Exactly solvable pieces for the spin-3/2 Heisenberg model on a 1/8-depleted body-centred cubic lattice

Spins 3/2 sit on an infinite body-centred cubic lattice with 1/8 of its sites removed. Its 3D cell has seven sites (A1 to A3, B1 to B4), and B1(0,1,0) is B1 shifted by (0,1,0) cells. Each cell's 24 bonds are equivalent, with J = 1: A1–B1, A1–B1(0,1,0), A1–B2, A1–B2(1,0,0), A1–B3, A1–B3(0,0,−1), A1–B4(0,0,−1), A1–B4(1,1,0), A2–B1(−1,0,0), A2–B1(0,1,1), A2–B2, A2–B2(0,0,1), A2–B3, A2–B3(−1,0,0), A2–B4, A2–B4(0,1,0), A3–B1, A3–B1(−1,0,0), A3–B2, A3–B2(0,−1,0), A3–B3, A3–B3(−1,−1,−1), A3–B4, A3–B4(0,0,−1).
H = Σ J Sᵢ·Sⱼ counts each bond once, with ħ = 1. Bound the ground-state energy per site, e.

Decimal bounds are rounded outwards (lower ones down, upper ones up). Gaps and percentages come from the printed numbers.

Let c be the mean of ⟨S·S⟩ over the bonds. There are 24/7 bonds per site, so e = (24/7)c. An operator inequality on a small piece, averaged over its symmetry copies, constrains c in any state. Minimizing e under such constraints gives a lower bound. A piece's sites are numbered as listed, and a sum of spins shares its letter with its quantum number.

Single bonds allow −15/4 ≤ c ≤ 9/4, so e ≥ −90/7, with the optimum c = −15/4.

Stars.
(a) On the eight-arm star {A1, B1, B2, B3, B1(0,1,0), B2(1,0,0), B3(0,0,−1), B4(0,0,−1), B4(1,1,0)}, K = S₂+…+S₉ and T = S₁+K give S₁·K = (1/2)T(T+1) − (1/2)K(K+1) − 15/8, with minimum −39/2 at (K, T) = (12, 21/2) (next −18 at (11, 19/2), then −33/2 at (10, 17/2)). Its eight bonds give 8c ≥ −39/2, which the last optimum's −30 violates.
By (a), e = (3/7)(8c) ≥ −117/14, now at c = −39/16.

Complete multipartite pieces.
(b) On the complete bipartite graph of 2 + 4 sites {A1, A3, B1, B2, B3, B4(0,0,−1)}, K = S₁+S₂, L = S₃+S₄+S₅+S₆ and T = K+L give K·L = (1/2)T(T+1) − (1/2)L(L+1) − (1/2)K(K+1), with minimum −21 at (K, L, T) = (3, 6, 3) (next −18 at (3, 5, 2)). Its eight bonds give 8c ≥ −21, which the last optimum's −39/2 satisfies.
They gain nothing, as c = −39/16 still satisfies the one inequality kept for these pieces.

Trial states give upper bounds.
Put B1, B2, B3 and B4 down and A1, A2 and A3 up in every cell. Then 24 of 24 bonds are antiparallel, so c = −9/4 and e ≤ −54/7 < −7.7142.
On each antiparallel bond, with i up and j down, now apply exp(−2iθ SˣᵢSʸⱼ), and write s = sin θ, u = cos θ. These gates commute, and a partner of spin S shortens a site's mean spin by u^(2S). Summing 2S over a site's partners gives m = 24 (A1, A2, A3) and 18 (B1, B2, B3, B4). With g = uᵐ⁻¹, a gated bond's ⟨S·S⟩ is multiplied by gᵢgⱼ + s(gᵢ + gⱼ):
  c = −(9/4)u⁴⁰ − (9/4)su¹⁷ − (9/4)su²³
At s = 0.05, c ≈ −2.35957 and e ≤ −8.0899.

Each row keeps the pieces above it, except in the last column. Gaps run from the exact fractions above to the −8.0899 of the gated state, relative to its magnitude.
pieces added | inequalities kept for these pieces (the strongest for each left side) | e ≥ | gap | e ≥ from these and single bonds
single bonds | 2 | −12.8572 | 59% | −12.8572
stars | 1 | −8.3572 | 3.3% | −8.3572
complete multipartite pieces | 1 | −8.3572 | 3.3% | −9.0000
The last column also rests on:
  for complete multipartite pieces, e = (3/7)(8c) ≥ −9

So −8.3572 ≤ e ≤ −8.0899.